BC₂¹⁶⁺ as a scalene triangle: a two-sided bound from Temple's inequality, with the next level bounded by Sturmians

An electron moves around these fixed nuclei, with positions (x, y, z) in bohr:
  1: charge 5 at (−0.12, −0.02, 0)
  2: charge 6 at (0.05, −0.05, 0)
  3: charge 6 at (0.01, 0.07, 0)
E is the ground-state energy. In atomic units, without the constant repulsion between the nuclei, H = −∇²/2 + V, where V is the sum over the nuclei of −(charge)/(distance from the nucleus). Write Δ for ∇².
A variational calculation with many Gaussians gives E ≈ −88.12 (computed). It guides the search, but the proof does not rely on it. The task is to bound E from both sides, without a basis set. Proved bounds are rounded outwards at each step, and the window comes from the printed bounds.

Let E₁ be the next level among states that are even in z, as the lowest one is. On these states (H − E)(H − E₁) ≥ 0, as no level lies between. For a trial state with mean ⟨H⟩ < E₁ and variance σ² = ⟨H²⟩ − ⟨H⟩², that gives
  ⟨H⟩ − σ²/(E₁ − ⟨H⟩) ≤ E ≤ ⟨H⟩ (Temple's inequality).
E₁ may be replaced by a proved lower bound that is still above ⟨H⟩, but not by a variational estimate, which is too high. So first bound E₁ from below.

Let T = (k² − ∇²)/2. By the Birman–Schwinger principle, H has as many levels below −k²/2 as −kT⁻¹V has eigenvalues above k. For one nucleus of charge Z, that operator's eigenvalues are Z/n, and its eigenfunctions are the Sturmians of shell n, which are hydrogen-like orbitals that all have the exponent k. Keep the shells n ≤ N on each nucleus, and raise its other eigenvalues to Z/(N + 1). In the inner product ⟨f|T|g⟩, that gives
  −kT⁻¹V ≤ C + F,
where the number C is the sum of Z/(N + 1) over the nuclei, and F is the sum of Z(1/n − 1/(N + 1)) times the projection on each shell that is kept. F has finite rank, so its eigenvalues are those of a small matrix of the Sturmians' overlaps. These are polynomials times exponentials, such as (1 + kR) exp(−kR) for two 1s Sturmians a distance R apart. If C plus F's second largest eigenvalue on these states is at most k, then E₁ ≥ −k²/2. Each step tries one more shell on each group of nuclei, up to N = 3, and keeps the best if it gains enough. Here are the smallest such k, rounded up, as shells are added, where N is listed for the groups of nuclei {1}, {2} and {3}:
  N | size of the matrix | C | k | F's two largest eigenvalues | −k²/2, rounded down
  1, 1, 1 | 3 | 8.500 | 9.91 | 6.044, 1.405 | −50
  2, 1, 1 | 6 | 7.667 | 9.78 | 6.820, 2.107 | −48
  1, 2, 1 | 6 | 7.500 | 9.63 | 7.069, 2.129 | −47
  1, 1, 2 | 6 | 7.500 | 9.52 | 7.108, 2.018 | −46 (kept)
  2, 1, 2 | 9 | 6.667 | 9.31 | 7.921, 2.637 | −44
  1, 2, 2 | 9 | 6.500 | 9.23 | 8.144, 2.728 | −43 (kept)
  1, 1, 3 | 12 | 7.000 | 9.48 | 7.608, 2.474 | −45
  2, 2, 2 | 12 | 5.667 | 8.95 | 8.988, 3.281 | −41 (kept)
  1, 3, 2 | 15 | 6.000 | 9.21 | 8.638, 3.203 | −43
  1, 2, 3 | 15 | 6.000 | 9.18 | 8.649, 3.173 | −43
One more step, not shown, raises the bound by less than 5% of its distance from the computed E, so it is not kept. At k = 8.95, the condition was verified in interval arithmetic, which proves E₁ ≥ −41.

Terms that are alike share a coefficient, and are written as sums:
  Σ is over all the nuclei
  Σ_A is over nucleus 1
  Σ_B is over nucleus 2
  Σ_K is over the pair (1, 2), 0.17 apart
  Σ_L is over the pair (1, 3), 0.16 apart
  Σ_M is over the pair (2, 3), 0.13 apart
  Σ_T is over the triple (1, 2, 3)
Inside a sum, a, b and d are the electron's distances from the first, second and third nucleus. So |∇a| = 1 and Δa = 2/a, and c = ∇a·∇b is the cosine of the angle between the directions to the two nuclei. Also r² = x² + y² + z².

Now take ψ = P, with P a combination of Slater-like functions, so that Hψ = VP − ΔP/2. The variance is the mean square of Hψ/ψ − ⟨H⟩, the deviation of the local energy. The tables of regions show where that is large, but do not steer the search. Each round scans a fixed list of functions, with exponents and constants sized from the variational calculation, skipping any that are nearly combinations of those in use. Of the candidates that do not raise ⟨H⟩ too far, it keeps the one that gives the least σ². The others shown are sampled afterwards, favouring a low σ² or ⟨H⟩ but leaving out near-ties with the one kept. These rounds are only computed, and the last state is then treated rigorously.

Using the computed E, draw an exponent at random near 0.9√(−2E), and round it. Start with equal orbitals on all the nuclei, P = Σ(exp(−12a)).
Then ⟨H⟩ ≈ −87 and σ² ≈ 1100. Temple's correction is about 1100/46 ≈ 24.

Round 1. The variance comes from these regions:
  region | probability | share of σ² | mean deviation there
  within 0.05 of nucleus 1 | 4% | 49% | 80
  within 0.05 of nucleus 2 | 4% | 18% | 31
  within 0.05 of nucleus 3 | 4% | 16% | 25
  in between | 78% | 17% | −7
  over 0.2 from every nucleus | 10% | under 0.5% | 0.7
Some of the candidates have these Laplacians:
  f = Σ_A(a exp(−40a)), Δf = Σ_A((2/a − 160 + 1600a) exp(−40a)).
  f = exp(−20√(0.05 + r²)), Δf = (400r²/(0.05 + r²) + 20r²/((0.05 + r²)√(0.05 + r²)) − 60/√(0.05 + r²)) exp(−20√(0.05 + r²)).
  f = exp(−20√(0.02 + r²)), Δf = (400r²/(0.02 + r²) + 20r²/((0.02 + r²)√(0.02 + r²)) − 60/√(0.02 + r²)) exp(−20√(0.02 + r²)).
  f = Σ_K(exp(−9.6a − 2.4b)), Δf = Σ_K((−19.2/a − 4.8/b + 5.76(17 + 8c)) exp(−9.6a − 2.4b)).
With the coefficients that minimize σ² for each of the 90 candidates, the results include:
  function | its coefficient | ⟨H⟩ | σ²
  Σ_A(a exp(−40a)) | 4.7 | −86.27 | 1040
  exp(−20√(0.05 + r²)) | 83 | −87.85 | 116
  Σ_T(exp(−4a − 4b − 4d)) | 7.8 | −87.73 | 63.5
  exp(−20√(0.02 + r²)) | 16 | −87.53 | 163
  Σ_K(exp(−9.6a − 2.4b)) | no gain (meaning under about 1%)
Keep Σ_T(exp(−4a − 4b − 4d)). Rounded, P = Σ(exp(−12a)) + 8 Σ_T(exp(−4a − 4b − 4d)).
Then ⟨H⟩ ≈ −87.7 and σ² ≈ 64. Temple's correction is about 64/47 ≈ 1.4.

Round 2. The variance comes from these regions:
  region | probability | share of σ² | mean deviation there
  within 0.05 of nucleus 1 | 3% | 44% | 23
  within 0.05 of nucleus 2 | 4% | 9% | −10
  within 0.05 of nucleus 3 | 4% | 13% | −11
  in between | 79% | 32% | within ±0.5
  over 0.2 from every nucleus | 10% | 2% | 3.0
Some of the candidates have these Laplacians:
  f = Σ_K((a − b) exp(−12a)), Δf = Σ_K((2/a − 2/b − 48 + 24b/a + 144a − 144b + 24c) exp(−12a)).
  f = Σ_M(exp(−12a)/(0.5 + b)), Δf = Σ_M((−24/(a(0.5 + b)) + 144/(0.5 + b) − 2/(b(0.5 + b)²) + 24c/(0.5 + b)² + 2/(0.5 + b)³) exp(−12a)).
  f = Σ_L(exp(−12b)/(0.5 + a)), Δf = Σ_L((−24/(b(0.5 + a)) + 144/(0.5 + a) − 2/(a(0.5 + a)²) + 24c/(0.5 + a)² + 2/(0.5 + a)³) exp(−12b)).
With the coefficients that minimize σ² for each of the 89 candidates, the results include:
  function | its coefficient | ⟨H⟩ | σ²
  Σ_K((a − b) exp(−12a)) | 2.0 | −87.96 | 24.5
  Σ_M(exp(−12a)/(0.5 + b)) | 0.26 | −87.83 | 51.9
  Σ_K(exp(−9.6a − 2.4b)) | −1.1 | −88.07 | 11.4
  Σ_L(exp(−12b)/(0.5 + a)) | 0.26 | −87.80 | 52.1
Keep Σ_K(exp(−9.6a − 2.4b)). Rounded, P = Σ(exp(−12a)) + 6.6 Σ_T(exp(−4a − 4b − 4d)) − 1.1 Σ_K(exp(−9.6a − 2.4b)).
Then ⟨H⟩ ≈ −88.07 and σ² ≈ 11. Temple's correction is about 11/47 ≈ 0.23.

Round 3. The variance comes from these regions:
  region | probability | share of σ² | mean deviation there
  within 0.05 of nucleus 1 | 2% | 4% | 0.8
  within 0.05 of nucleus 2 | 4% | 8% | −0.6
  within 0.05 of nucleus 3 | 5% | 11% | 1
  in between | 79% | 66% | −0.4
  over 0.2 from every nucleus | 10% | 11% | 3.2
Some of the candidates have these Laplacians:
  f = z² exp(−12√(0.05 + r²))/(0.05 + r²), Δf = (2/(0.05 + r²) − 84z²/((0.05 + r²)√(0.05 + r²)) − 14z²/(0.05 + r²)² + 144r²z²/(0.05 + r²)² + 60r²z²/((0.05 + r²)²√(0.05 + r²)) + 8r²z²/(0.05 + r²)³) exp(−12√(0.05 + r²)).
  f = Σ_L(exp(−20a − 20b)), Δf = Σ_L((−40/a − 40/b + 800 + 800c) exp(−20a − 20b)).
  f = Σ_B(exp(−12a)/(0.5 + a)), Δf = Σ_B((−24/(a(0.5 + a)) + 144/(0.5 + a) − 2/(a(0.5 + a)²) + 24/(0.5 + a)² + 2/(0.5 + a)³) exp(−12a)).
With the coefficients that minimize σ² for each of the 88 candidates, the results include:
  function | its coefficient | ⟨H⟩ | σ²
  Σ_L(exp(−12b)/(0.5 + a)) | −0.033 | −88.071 | 11.1
  z² exp(−12√(0.05 + r²))/(0.05 + r²) | −0.64 | −88.072 | 11.2
  Σ_L(exp(−20a − 20b)) | −1.2 | −88.076 | 7.45
  exp(−20√(0.05 + r²)) | 28 | −88.108 | 4.91
  Σ_B(exp(−12a)/(0.5 + a)) | no gain
Keep exp(−20√(0.05 + r²)). Rounded, P = Σ(exp(−12a)) + 4.4 Σ_T(exp(−4a − 4b − 4d)) − Σ_K(exp(−9.6a − 2.4b)) + 28 exp(−20√(0.05 + r²)).
Then ⟨H⟩ ≈ −88.11 and σ² ≈ 4.9. Temple's correction is about 4.9/47 ≈ 0.10.

Round 4. The variance comes from these regions:
  region | probability | share of σ² | mean deviation there
  within 0.05 of nucleus 1 | 2% | 14% | −2
  within 0.05 of nucleus 2 | 4% | 10% | −2.0
  within 0.05 of nucleus 3 | 5% | 10% | −1.0
  in between | 79% | 63% | 0.2
  over 0.2 from every nucleus | 10% | 3% | 0.4
Some of the candidates have these Laplacians:
  f = Σ_A(exp(−40a)), Δf = Σ_A((1600 − 80/a) exp(−40a)).
  f = Σ_K(b exp(−12a)), Δf = Σ_K((2/b − 24b/a + 144b − 24c) exp(−12a)).
  f = x exp(−20√(0.02 + r²)), Δf = (400r²x/(0.02 + r²) + 20r²x/((0.02 + r²)√(0.02 + r²)) − 100x/√(0.02 + r²)) exp(−20√(0.02 + r²)).
  f = x exp(−12√(0.02 + r²))/(0.02 + r²), Δf = (−60x/((0.02 + r²)√(0.02 + r²)) − 10x/(0.02 + r²)² + 144r²x/(0.02 + r²)² + 60r²x/((0.02 + r²)²√(0.02 + r²)) + 8r²x/(0.02 + r²)³) exp(−12√(0.02 + r²)).
  f = z² exp(−20√(0.02 + r²)), Δf = (2 + 400r²z²/(0.02 + r²) + 20r²z²/((0.02 + r²)√(0.02 + r²)) − 140z²/√(0.02 + r²)) exp(−20√(0.02 + r²)).
With the coefficients that minimize σ² for each of the 87 candidates, the results include:
  function | its coefficient | ⟨H⟩ | σ²
  Σ_A(exp(−40a)) | −0.031 | −88.109 | 4.05
  Σ_K(b exp(−12a)) | no gain
  x exp(−20√(0.02 + r²)) | 8.4 | −88.107 | 4.37
  x exp(−12√(0.02 + r²))/(0.02 + r²) | 0.082 | −88.107 | 3.88
  z² exp(−20√(0.02 + r²)) | −38 | −88.110 | 4.48
Keep x exp(−12√(0.02 + r²))/(0.02 + r²). Rounded, P = Σ(exp(−12a)) + 5 Σ_T(exp(−4a − 4b − 4d)) − Σ_K(exp(−9.6a − 2.4b)) + 23 exp(−20√(0.05 + r²)) + 0.08x exp(−12√(0.02 + r²))/(0.02 + r²).
Then ⟨H⟩ ≈ −88.107 and σ² ≈ 3.9. Temple's correction is about 3.9/47 ≈ 0.083.

Round 5. The variance comes from these regions:
  region | probability | share of σ² | mean deviation there
  within 0.05 of nucleus 1 | 2% | 21% | −2
  within 0.05 of nucleus 2 | 4% | 6% | −1.5
  within 0.05 of nucleus 3 | 5% | 9% | −1.3
  in between | 79% | 57% | 0.1
  over 0.2 from every nucleus | 10% | 7% | 1.1
Some of the candidates have these Laplacians:
  f = Σ_A(exp(−20a)), Δf = Σ_A((400 − 40/a) exp(−20a)).
  f = Σ_A(exp(−12a)/(0.5 + a)), Δf = Σ_A((−24/(a(0.5 + a)) + 144/(0.5 + a) − 2/(a(0.5 + a)²) + 24/(0.5 + a)² + 2/(0.5 + a)³) exp(−12a)).
  f = Σ_A(exp(−12a)), Δf = Σ_A((144 − 24/a) exp(−12a)).
  f = Σ_K((b − a) exp(−12b)), Δf = Σ_K((−2/a + 2/b − 48 + 24a/b − 144a + 144b + 24c) exp(−12b)).
With the coefficients that minimize σ² for each of the 86 candidates, the results include:
  function | its coefficient | ⟨H⟩ | σ²
  Σ_A(exp(−20a)) | −0.13 | −88.107 | 2.19
  Σ_A(exp(−12a)/(0.5 + a)) | −0.15 | −88.105 | 2.40
  Σ_A(exp(−12a)) | −0.39 | −88.105 | 2.86
  Σ_A(exp(−40a)) | −0.047 | −88.111 | 2.28
  Σ_T(abd exp(−4a − 4b − 4d)) | −6.2 | −88.111 | 3.63
  Σ_K((b − a) exp(−12b)) | no gain
Keep Σ_A(exp(−20a)). Rounded, P = Σ(exp(−12a)) + 4.6 Σ_T(exp(−4a − 4b − 4d)) − 0.65 Σ_K(exp(−9.6a − 2.4b)) + 20 exp(−20√(0.05 + r²)) + 0.12x exp(−12√(0.02 + r²))/(0.02 + r²) − 0.13 Σ_A(exp(−20a)).
Then ⟨H⟩ ≈ −88.107 and σ² ≈ 2.2. Temple's correction is about 2.2/47 ≈ 0.047.
One more round still finds a gain, but only five rounds were planned, so stop here.

For the last state kept, integration with interval arithmetic on boxes, with separate bounds at the nuclei and far away, gives −88.1108 ≤ ⟨H⟩ ≤ −88.1032 and σ² ≤ 2.22. Temple's correction is at most 2.22/47.1 ≤ 0.0472, which proves −88.1580 ≤ E ≤ −88.1032, a window of 0.055.